Ground state of 23 particles with the Yukawa repulsion exp(−r)/r on a ring torus

23 identical classical particles lie on the torus (ρ − 1.5)² + z² = 1 (ρ is the distance from the z axis). Each of the 253 pairs adds v = exp(−r)/r, with r the straight-line distance. Enclose the lowest energy E₀ over all configurations.

Bounds are rounded outwards (lower ones down, upper ones up). Gaps come from the printed bounds.

The tangent in r² at r = 3.62 gives v ≥ 0.024489 − 0.0013042r² (rounded outwards). All points lie in a ball of squared radius 6.25, so Σ_pairs r² ≤ 3306.25, and E₀ ≥ 1.88. A regular 23-gon at ρ = 2.5 has the distances 0.681, 1.349, 1.992, 2.598, 3.155, 3.654, 4.085, 4.439, 4.711, 4.895, 4.988. Unrounded, they give v = 0.743, 0.192, 0.0685, 0.0286, 0.0135, 0.00708, 0.00412, 0.00266, 0.00191, 0.00153, 0.00137, so E₀ ≤ 24.5.

The best of 600 numerical descents (point group C2), with its particles grouped by place on the meridian, and with distances and energies from the unrounded positions:
particles | ρ | z | azimuths φ (°) | nearest r | Σv within
4 | 1.37 to 1.6 | 0.99 to 1 | 22 104 212 284 | 1.42 to 1.54 | 0.294
4 | 1.96 to 2.34 | 0.54 to 0.89 | 64 158 254 327 | 1.36 to 1.49 | 0.071
7 | 2.49 to 2.5 | −0.15 to 0.15 | 0 34 94 128 188 222 291 | 1.45 to 1.52 | 0.631
4 | 1.96 to 2.34 | −0.89 to −0.54 | 63 157 255 328 | 1.36 to 1.49 | 0.071
4 | 1.37 to 1.6 | −1 to −0.99 | 10 117 200 297 | 1.42 to 1.54 | 0.294
Pairs between rows add 1.143 (1 with 2), 1.268 (1 with 3), 0.390 (1 with 4), 0.450 (1 with 5), 1.359 (2 with 3), 0.742 (2 with 4), 0.390 (2 with 5), 1.359 (3 with 4), 1.268 (3 with 5), 1.143 (4 with 5). The total, verified and rounded up, gives E₀ ≤ 10.873.

Let K(x, x′) = Σ_m K_m(s, s′) cos m(φ − φ′), s being the place on the meridian. If each K_m is a positive semidefinite form in a few functions of s, then Σ_ij K, with i = j included, is a sum of squares. Subtracting it and sharing the one-body terms among the pairs gives E₀ ≥ 253 min [v − 2K(x, x′) + W(x) + W(x′)] with W = −K(x, x)/22. With functions adapted to the trial configuration above, a semidefinite program picks K at sampled positions, and the minimum is then bounded rigorously on small cells that cover all positions. Its dual, the relaxed optimum, is a pair distribution that no configuration need have. The table gives its (uncertified) particle count and mean z in zones cut midway between the rows above. Gaps are relative to 23a|v′(a)| = 9.00, with a = 1.46 the median nearest distance.
functions for m = 0, 1, … | relaxed optimum | lower bound | gap | seconds
4 3 1 1 | 1.52 at 0.99, 9.79 at 0.77, 0.12 at 0.01, 9.56 at −0.76, 2.01 at −0.99 | 7.09 | 42% | 6.2
6 3 3 2 1 1 | 2.34 at 0.97, 8.71 at 0.68, 0.65 at 0.24, 8.78 at −0.68, 2.52 at −0.98 | 9.33 | 17% | 7.6
8 7 5 4 3 2 1 1 | 2.93 at 0.96, 7.41 at 0.65, 2.33 at −0.03, 6.68 at −0.6, 3.65 at −0.98 | 10.652 | 2.5% | 8.5
10 9 9 7 6 5 4 3 2 2 1 | 3.76 at 0.99, 4.6 at 0.7, 6.29 at ≈0, 4.52 at −0.7, 3.83 at −0.99 | 10.821 | 0.58% | 15
13 12 11 10 9 7 7 6 5 4 3 3 2 1 1 | 3.88 at 0.99, 4.03 at 0.72, 7.43 at −0.01, 3.71 at −0.74, 3.95 at −0.99 | 10.829 | 0.49% | 27

A harmonic costs nothing on a thin ring where its own sum vanishes. On the trial's largest row, the unrounded angles give Σ_ij cos m(φ − φ′) = 0.43, 0.38, 0.62, 10.48, 0.8, 1.94, 7.77, 8.06, 0.5, 4.49, 32.32, 11.53, 0.06, 1.17 for m = 1 to 14. Of the best kernel's gap of 0.044 (with shares from unrounded values), 29% is the trial's Σ_ij K, led by m = 2 (8%), m = 1 (7%) and m = 3 (5%). Passing from sampled positions to whole cells loses 28%, and the rest is pairs above the minimum.

In all, 10.829 ≤ E₀ ≤ 10.873, a gap of 0.49% against the tangent's 100%.